A moment hierarchy for Fe₁₄ as a sawtooth ring of 7 triangles

Sites 1, 3, 5, 7, 9, 11, 13 are Fe²⁺ (s = 2); sites 2, 4, 6, 8, 10, 12, 14 are Fe³⁺ (s = 5/2). H = Σ J Sᵢ·Sⱼ over 21 bonds (model values, cm⁻¹):
J = 6 on 1–2, 1–14, 2–3, 3–4, 4–5, 5–6, 6–7, 7–8, 8–9, 9–10, 10–11, 11–12, 12–13, 13–14
J = −2 on 1–3, 1–13, 3–5, 5–7, 7–9, 9–11, 11–13
It has 2.2×10¹⁰ states and 14 site symmetries. Enclose its ground-state energy E₀.

Bounds are rounded outwards (lower ones down, upper ones up). Gaps and percentages come from the printed bounds.

Luttinger–Tisza. As a matrix, J + diag(μ) ⪰ 0 for μ = 18.49 on {1,3,5,7,9,11,13} and 9.94 on {2,4,6,8,10,12,14}. Then H + ½Σ μSᵢ² is a sum of squares, and E₀ ≥ −½Σ μ s(s+1) = −½(7×18.49×6 + 7×9.94×8.75) ≥ −692.71. With s² instead, unentangled states have ⟨H⟩ ≥ −476.30.

Or split H into solvable pieces and their symmetry images, and add up the minima. S(A) sums the spins on the sites A:
  6 S₁·S(2,14) ≥ −6×2×(5 + 1) = −72 [7 images]
  −2 S₁·S₃ ≥ −2×2×2 = −8; likewise S₁·S₁₃, S₃·S₅, S₅·S₇, S₇·S₉, S₉·S₁₁ and S₁₁·S₁₃
So E₀ ≥ −7×72 − 7×8 = −560. Luttinger–Tisza's optimum would make 6 S₁·S(2,14) ≈ −87, below its minimum.

Matrix-product states of spin 7/2 keeping 10, 30, 100 and 300 multiplets (11 s) certify E₀ ≤ −537.81, −539.33, −539.43 and −539.43. From below, minimize ⟨H⟩ over moments that obey ⟨O†O⟩ ≥ 0 for O in a growing span of operators, and two commutator conditions that any ground state meets. Quadratics are Sᵢ·Sⱼ, Sᵢ×Sⱼ and the symmetric traceless tensors SᵢᵃSⱼᵇ (also with i = j). Gaps are relative to the best trial energy, −539.43:
  the identity and the 14 spins, which is Luttinger–Tisza with the best μ (10 moments, <0.1 s): E₀ ≥ −692.64, gap 28%
  + quadratics on the 21 bonds (87 moments, <0.1 s): E₀ ≥ −545.84, gap 1.2%
  + quadratics on 49 pairs within distance 2 (248 moments, 0.2 s): E₀ ≥ −542.06, gap 0.49%
  + quadratics on all 91 pairs (344 moments, 0.6 s): E₀ ≥ −541.02, gap 0.29%
  + ⟨[H, Sᵢ·Sⱼ×Sₖ]⟩ = 0 (344 moments, 0.6 s): E₀ ≥ −540.88, gap 0.27%
  + ⟨[O†, [H, O]]⟩ ≥ 0 (344 moments, 2 s): E₀ ≥ −540.61, gap 0.22%
  + Sᵢ(Sⱼ·Sₖ) and Sᵢ·Sⱼ×Sₖ on connected sites (1092 moments, 4 s): E₀ ≥ −539.60, gap 0.032%
So −38.543 ≤ E₀/14 ≤ −38.530. Entanglement gains at least −476.3 + 539.43 = 63.13 cm⁻¹, and the enclosure's width, 0.17, is 0.27% of that.

The quadratics gain 151.62 in reaching −541.02. That bound falls to −551.38 (7% of the gain lost) without Sᵢ·Sⱼ, falls to −637.80 (64% of the gain lost) without Sᵢ×Sⱼ and barely changes without the tensors.

Uncertified mean ⟨Sᵢ·Sⱼ⟩ in the last relaxation (trial state in brackets), for 77 of the 91 pairs:
  distance 1: −5.81 (−5.81) on 14 pairs like 1–2, 3.67 (3.67) on 7 pairs like 1–3
  distance 2: −4.39 (−4.40) on 14 pairs like 1–4, 3.22 (3.22) on 7 pairs like 1–5, 5.84 (5.84) on 7 pairs like 2–4
  distance 3: −4.00 (−4.01) on 14 pairs like 1–6, 3.04 (3.04) on 7 pairs like 1–7
  distance 4: −3.90 (−3.90) on 7 pairs like 1–8
The pieces' gap of 3.8% arises as the trial state's unrounded correlations give 6 S₁·S(2,14) ≈ −69.7 against −72 and −2 S₁·S₃ ≈ −7.35 against −8.

With ⟨H⟩ at most the trial energy, quadratics and commutators certify that in any ground state ⟨Sᵢ·Sⱼ⟩, averaged over the 7 pairs like 1–3, is in [3.6, 3.72], out of [−6, 4]. Likewise 14.6 ≤ S(S+1) ≤ 17.5, so the total spin is 7/2. As no loop is frustrated, Lieb–Mattis agrees.